Ground-state bootstrap of coupled anharmonic modes

On the whole of ℝ², with ħ = 1, H = ½(p_x² + p_y²) + V and
  V = 0.5x² + 0.5x⁴ + 0.5y² + 0.5y⁴ − 0.25x³y − 0.5xy².
Bound the ground energy E₀ on both sides.

Bounds, including derived ones, are rounded outwards (lower ones down, upper ones up). Widths and growth factors come from the printed numbers, and keep two significant digits.

The partial derivatives of V are
  V_x = 2x³ − 0.75x²y − 0.5y² + x
  V_y = −0.25x³ + 2y³ − xy + y
Stationarity, ⟨[H, O]⟩ = 0, gives
  O = xp_x: ⟨p_x²⟩ = 2⟨x⁴⟩ − 0.75⟨x³y⟩ − 0.5⟨xy²⟩ + ⟨x²⟩
  O = yp_y: ⟨p_y²⟩ = −0.25⟨x³y⟩ + 2⟨y⁴⟩ − ⟨xy²⟩ + ⟨y²⟩
  O = p_x: 2⟨x³⟩ − 0.75⟨x²y⟩ − 0.5⟨y²⟩ + ⟨x⟩ = 0
  O = p_y: −0.25⟨x³⟩ + 2⟨y³⟩ − ⟨xy⟩ + ⟨y⟩ = 0
So E₀ = ⟨ε⟩, with ε = 1.5x⁴ − 0.75x³y + 1.5y⁴ − 1.25xy² + x² + y².

Every state has ⟨O†O⟩ ≥ 0, and the ground state also has ⟨O†[H, O]⟩ ≥ 0, as O cannot lower its energy. For O = ∂_x + W, with a polynomial W, these are ⟨P⟩ ≥ 0 and ⟨N⟩ ≥ 0, where
  P = xV_x + W² − W_x, N = ½V_xx − 2WV_x + 0.5|∇W|², and likewise in the other variables.

From below:
  O = ∂_x + 0.03 + 1.3x − 0.03y + 0.09x² − 0.02xy − 0.38y²: P₁ = 2.0081x⁴ − 0.7536x³y − 0.068x²y² + 0.0152xy³ + 0.1444y⁴ + 0.234x³ − 0.0574x²y − 1.4868xy² + 0.0228y³ + 2.6954x² − 0.0792xy − 0.0219y² − 0.102x + 0.0182y − 1.2991
  O = ∂_y − 0.01 − 0.04x + 1.3y − 0.01x²: P₂ = 0.0001x⁴ − 0.25x³y + 2y⁴ + 0.0008x³ − 0.026x²y − xy² + 0.0018x² − 0.104xy + 2.69y² + 0.0008x − 0.026y − 1.2999
  ε − 0.5P₁ − 0.5P₂ = 0.4959x⁴ − 0.2482x³y + 0.034x²y² − 0.0076xy³ + 0.4278y⁴ − 0.1174x³ + 0.0417x²y − 0.0066xy² − 0.0114y³ − 0.3486x² + 0.0916xy − 0.33405y² + 0.0506x + 0.0039y + 1.2995
This equals 1.16 + vᵀGv, where the positive pivots of G's Gaussian elimination show that it is a sum of squares:
  v = (y², xy, x², y, x, 1), G = [0.4278, −0.0038, −0.01, −0.0057, −0.006, −0.17; −0.0038, 0.054, −0.1241, 0.0027, 0.018, 0.047; −0.01, −0.1241, 0.4959, 0.00285, −0.0587, −0.18; −0.0057, 0.0027, 0.00285, 0.00595, −0.0012, 0.00195; −0.006, 0.018, −0.0587, −0.0012, 0.0114, 0.0253; −0.17, 0.047, −0.18, 0.00195, 0.0253, 0.1395], pivots ≈ 0.43, 0.054, 0.21, 0.0054, 0.0035, 0.0030
Hence E₀ ≥ 1.16.

From above:
  O = ∂_x + 2.1x: N₃ = −8.4x⁴ + 3.15x³y + 2.1xy² − 1.2x² − 0.75xy + 2.705
  O = ∂_y + 2.1y: N₄ = 1.05x³y − 8.4y⁴ + 4.2xy² − 1.2y² − 0.5x + 2.705
  −ε − 0.26N₃ − 0.26N₄ + 0.04V_x = 0.684x⁴ − 0.342x³y + 0.684y⁴ + 0.08x³ − 0.03x²y − 0.388xy² − 0.688x² + 0.195xy − 0.708y² + 0.17x − 1.4066
This equals −1.83 + vᵀGv:
  v = (y², xy, x², x, 1), G = [0.684, 0, −0.03, −0.194, −0.354; 0, 0.06, −0.171, −0.015, 0.0975; −0.03, −0.171, 0.684, 0.04, −0.38; −0.194, −0.015, 0.04, 0.072, 0.085; −0.354, 0.0975, −0.38, 0.085, 0.4234], pivots ≈ 0.68, 0.060, 0.20, 0.013, 0.011
Hence E₀ ≤ 1.83.

Give weight 1 to x and y and weight 2 to each momentum. Both conditions, for all O up to a total weight, and stationarity, for products of two such O, form a semidefinite program in the moments. Its least and greatest ⟨H⟩ bound E₀, and its duals are checked exactly. The width between the bounds is relative to the zero-point energy, E₀ − min V ≈ 1.38.

constraints | free moments | lower | upper | width | seconds
⟨V⟩ with position moments only | 14 | −0.0001 | none | — | 0.02
weight 2, without ⟨O†[H, O]⟩ ≥ 0 | 11 | 1.17 | none | — | 0.03
weight 2 (8 operators) | 17 | 1.17 | 1.78 | 0.44 | 0.04
weight 3 (16 operators) | 35 | 1.3820 | 1.402 | 0.014 | 0.1
weight 4 (30 operators) | 52 | 1.3836228 | 1.38385 | 1.6×10⁻⁴ | 0.5
weight 5 (50 operators) | 85 | 1.38362990 | 1.38363010 | 1.4×10⁻⁷ | 2

Trial states give E₀ ≤ 1.3880 (Hartree product) and E₀ ≤ 1.38362992 (44 oscillator states a variable). The bootstrap's upper bound passes the first at weight 4.

With constraints left out at weight 4, each bound's distance from the opposite end of the best interval, [1.38362990, 1.38362992], grows by the factor in brackets:

restriction | lower | upper
no product of two momenta | 1.383582 (×6.7) | 1.38389 (×1.2)
⟨O†O⟩ only without momenta | 1.23 (×22000) | 1.421 (×170)
⟨O†[H, O]⟩ ≥ 0 only to weight 3, stationarity kept | 1.3820 (×230) | 1.402 (×83)
⟨O†O⟩ only to weight 3 | 1.3823 (×190) | 1.3883 (×21)
no O of weight 4 acts on x | 1.38286 (×110) | 1.394 (×47)

The same constraints bound other means. The further columns are uncertified.

mean of | certified at weight 4 | a loose optimum at weight 2, without ⟨O†[H, O]⟩ ≥ 0 | Hartree product state
x | [0.05928, 0.05950] | 0.060 | 0.058
y | [0.00877, 0.00896] | 0.0089 | 0.0046
x² | [0.31101, 0.31134] | 0.38 | 0.31
y² | [0.31087, 0.31122] | 0.39 | 0.31
xy | [0.01368, 0.01383] | 0.012 | 0.00027
x⁴ | [0.26950, 0.26977] | 0.16 | 0.26
p_x² | [0.82474, 0.82500] | 0.66 | 0.83

The covariance of x and y is in [0.01314, 0.01332], so they are correlated. The variance of x is at least 0.307, so the dipole sum rule makes its polarizability at least 4 × 0.307² ≥ 0.376. The harmonic approximation min V + ½Σω, with min V ≈ 0 and ω ≈ 1, 1, gives 1, which is provably too low.